Adding strictly correlated electrons to 10 sites of a triangular lattice

A finite lattice model has any number of electrons, at most one per site. Along two unit vectors at 60°, the sites are A (4,0), B (5,0), C (3,1), D (4,1), E (2,2), F (0,3), G (1,3), H (0,4), J (1,4), K (2,4):

       A B
      C D
     E
  F G
   H J K

The Coulomb pair energy 120/r is rounded to w = 120, 69, 60, 45, 40, 35, 33, 30, 28, 26 at squared distances r² = 1, 3, 4, 7, 9, 12, 13, 16, 19, 21. For 0 ≤ x ≤ 0.9 the mean occupations are ρ = A 0.2, B x, C 0.5, D 0.3, E 0.6, F 0.2, G 0.4, H 0.2, J 0.3, K 0.1 + x. A plan is a mixture of configurations (lists of occupied sites) with these means, and V(x) is the least mean repulsion of any plan.

The pair energies are
    B   C   D   E  F   G   H   J   K
A 120 120 120  60 33  40  30  33  35
B      69 120  45 28  33  26  30  33
C         120 120 45  60  40  45  45
D              69 35  45  33  40  45
E                 69 120  60  69  60
F                    120 120  69  45
G                        120 120  69
H                            120  60
J                                120

Lower bounds. For a potential u on the sites, let c be the least of repulsion minus summed u over the 1024 configurations. Averaging over a plan gives V(x) ≥ c + Σ u_i ρ_i(x), a line of slope u_B + u_K. Each u below is optimal at the stated x, and a configuration that attains c is in brackets.
1. At x = 0, u = (124, 102, 196, 138, 232, 157, 218, 146, 160, 114) has c = 220 − 574 = −354 (AEG) and Σuρ = 510.6 + 216x, so V ≥ 156.6 + 216x.
2. At x = 0.9, u = (249, 228, 280, 273, 319, 212, 284, 214, 292, 267) has c = 605 − 1355 = −750 (ABEJK) and Σuρ = 776.2 + 495x, so V ≥ 26.2 + 495x.
3. Lines 1 and 2 cross at x ≈ 0.47, where u = (165, 142, 239, 183, 263, 173, 227, 176, 192, 161) has c = 333 − 793 = −460 (AEFJ) and Σuρ = 599.5 + 303x, so V ≥ 139.5 + 303x.
4. Lines 1 and 3 cross at x ≈ 0.20, where u = (156, 133, 228, 172, 252, 171, 223, 160, 176, 145) has c = 333 − 755 = −422 (AEFJ) and Σuρ = 570.7 + 278x, so V ≥ 148.7 + 278x.
5. Lines 2 and 3 cross at x ≈ 0.59, where u = (213, 192, 243, 235, 265, 173, 224, 177, 196, 168) has c = 372 − 890 = −518 (ADEH) and Σuρ = 628.8 + 360x, so V ≥ 110.8 + 360x.
6. Lines 1 and 4 cross at x ≈ 0.13, where u = (139, 116, 211, 153, 246, 171, 232, 160, 174, 128) has c = 333 − 730 = −397 (AEFJ) and Σuρ = 550.8 + 244x, so V ≥ 153.8 + 244x.
7. Lines 3 and 4 cross at x ≈ 0.37, where u = (158, 135, 230, 174, 254, 171, 225, 162, 178, 147) has c = 333 − 761 = −428 (AEFJ) and Σuρ = 575.9 + 282x, so V ≥ 147.9 + 282x.
8. Lines 3 and 5 cross at x ≈ 0.50, where u = (212, 190, 243, 233, 265, 173, 224, 176, 194, 166) has c = 372 − 886 = −514 (ADEH) and Σuρ = 627 + 356x, so V ≥ 113 + 356x.
9. Lines 2 and 5 cross at x ≈ 0.63, where u = (244, 223, 274, 266, 305, 204, 264, 208, 280, 252) has c = 391 − 1095 = −704 (ADEJ) and Σuρ = 745.8 + 475x, so V ≥ 41.8 + 475x.
10. Lines 2 and 9 cross at x = 0.78, where u = (246, 226, 276, 269, 307, 203, 263, 205, 280, 255) has c = 391 − 1102 = −711 (ADEJ) and Σuρ = 748.4 + 481x, so V ≥ 37.4 + 481x.
11. Lines 9 and 10 cross at x ≈ 0.73, where u = (244, 224, 274, 267, 305, 203, 263, 207, 280, 253) has c = 391 − 1096 = −705 (ADEJ) and Σuρ = 745.4 + 477x, so V ≥ 40.4 + 477x.

Upper bounds. At both ends, and wherever the highest line changes, a plan attains it:
x = 0: 0.2 AEJ + 0.2 CG + 0.1 CEH + 0.1 CFJ + 0.1 CGK + 0.1 DEF + 0.1 DEG + 0.1 DEH costs 0.2·162 + 0.2·60 + 0.1·220 + 0.1·159 + 0.1·174 + 0.1·173 + 0.1·234 + 0.1·162 = 156.6.
Lines 1 and 6, x = 2.8/28 = 0.1: 0.2 AEJ + 0.2 CGK + 0.1 BCG + 0.1 CEH + 0.1 CFJ + 0.1 DEF + 0.1 DEG + 0.1 DEH costs 0.2·162 + 0.2·174 + 0.1·162 + 0.1·220 + 0.1·159 + 0.1·173 + 0.1·234 + 0.1·162 = 178.2.
Lines 6 and 4, x = 5.1/34 = 0.15: 0.25 CGK + 0.2 DEH + 0.15 BCG + 0.1 AEFJ + 0.1 AEJ + 0.1 CEJ + 0.1 DEF costs 0.25·174 + 0.2·162 + 0.15·162 + 0.1·333 + 0.1·162 + 0.1·234 + 0.1·173 = 190.4.
Lines 4 and 7, x = 0.8/4 = 0.2: 0.2 BCG + 0.2 CGK + 0.2 DEH + 0.1 AEFJ + 0.1 AEFK + 0.1 CEJ + 0.1 DEJ costs 0.2·162 + 0.2·174 + 0.2·162 + 0.1·333 + 0.1·302 + 0.1·234 + 0.1·178 = 204.3.
Lines 7 and 3, x = 8.4/21 = 0.4: 0.4 BCGK + 0.2 DEH + 0.1 AEFJ + 0.1 AEFK + 0.1 CEJ + 0.1 DEJ costs 0.4·309 + 0.2·162 + 0.1·333 + 0.1·302 + 0.1·234 + 0.1·178 = 260.7.
Lines 3 and 8, x = 26.5/53 = 0.5: 0.4 BCGK + 0.2 DEJ + 0.1 AEFK + 0.1 AEHK + 0.1 BCEH + 0.1 DEFJ costs 0.4·309 + 0.2·178 + 0.1·302 + 0.1·305 + 0.1·360 + 0.1·351 = 291.
Lines 8 and 5, x = 2.2/4 = 0.55: 0.4 BCGK + 0.15 AEHK + 0.1 BCEJ + 0.1 DEFJ + 0.1 DEJ + 0.05 ADEH + 0.05 BEFK + 0.05 DEFK costs 0.4·309 + 0.15·305 + 0.1·378 + 0.1·351 + 0.1·178 + 0.05·372 + 0.05·280 + 0.05·323 = 308.8.
Lines 5 and 9, x = 69/115 = 0.6: 0.4 BCGK + 0.1 ADEJ + 0.1 AEHK + 0.1 BCEJ + 0.1 BEHK + 0.1 DEFJ + 0.1 DEFK costs 0.4·309 + 0.1·391 + 0.1·305 + 0.1·378 + 0.1·284 + 0.1·351 + 0.1·323 = 326.8.
Lines 9 and 11, x = 1.4/2 = 0.7: 0.4 BCGK + 0.1 ADEJ + 0.1 AEJK + 0.1 BCEHK + 0.1 BDEFJ + 0.1 BEHK + 0.1 DEFK costs 0.4·309 + 0.1·391 + 0.1·377 + 0.1·558 + 0.1·574 + 0.1·284 + 0.1·323 = 374.3.
Lines 11 and 10, x = 3/4 = 0.75: 0.4 BCGK + 0.15 AEJK + 0.1 BCEHK + 0.1 BDEFJ + 0.1 BDEHK + 0.05 ADEJ + 0.05 BEFK + 0.05 DEFK costs 0.4·309 + 0.15·377 + 0.1·558 + 0.1·574 + 0.1·551 + 0.05·391 + 0.05·280 + 0.05·323 = 398.15.
Lines 10 and 2, x = 11.2/14 = 0.8: 0.4 BCGK + 0.2 AEJK + 0.1 BCEHK + 0.1 BDEFJ + 0.1 BDEFK + 0.1 BDEHK costs 0.4·309 + 0.2·377 + 0.1·558 + 0.1·574 + 0.1·549 + 0.1·551 = 422.2.
x = 0.9: 0.4 BCGK + 0.1 ABEJK + 0.1 ADEHK + 0.1 BCEJK + 0.1 BDEFK + 0.1 BDEHK + 0.1 BEFJK costs 0.4·309 + 0.1·605 + 0.1·572 + 0.1·636 + 0.1·549 + 0.1·551 + 0.1·568 = 471.7.
Mixing neighbouring plans attains it in between, so V is exact throughout. Its greatest sag below its end-to-end chord is 40.66, and relative to that the largest gap was 58% with 2 lines, 12% with 3 or 4, 7.5% with 5 to 8, 0.69% with 9 and 0.16% with 10.

At a kink two potentials are optimal, so their difference stops a combination of counts n from fluctuating:
x | slope | in every optimal plan
0.1 | 216 → 244 | 15n(ACD) + 14n(BEFGHJK) = 43
0.15 | 244 → 278 | 19n(D) + 17n(ABCK) + 6n(E) + 2n(J) − 9n(G) = 25, and also n(ABCDEK) = 2
0.2 | 278 → 282 | n(ABCDEGHJK) = 3
0.4 | 282 → 303 | 14n(HJK) + 9n(CDE) + 7n(AB) + 2n(FG) = 32, and also n(HJK) = 1
0.5 | 303 → 356 | 50n(D) + 48n(B) + 47n(A) + 5n(K) + 4n(C) + 2n(EJ) − 3n(G) = 54, and also n(ABD) = 1
0.55 | 356 → 360 | 2n(BDJK) + n(AH) = 4
0.6 | 360 → 475 | 84n(JK) + 40n(EG) + 31n(ABCDFH) = 186, and also n(JK) = 1
0.7 | 475 → 477 | n(BDK) − n(FGH) = 1
0.75 | 477 → 481 | n(ABCDEK) − n(H) = 3
0.8 | 481 → 495 | 21n(G) + 12n(EJK) + 9n(FH) + 4n(CD) + 3n(A) + 2n(B) = 39, and also n(AB) = 1
For any bias b between 360 and 475, V(x) − bx is least at x = 0.6. Of the slope's overall rise of 279, the kinks where the total number is sharp carry 28 at x = 0.1 (three electrons) and 115 at x = 0.6 (four electrons).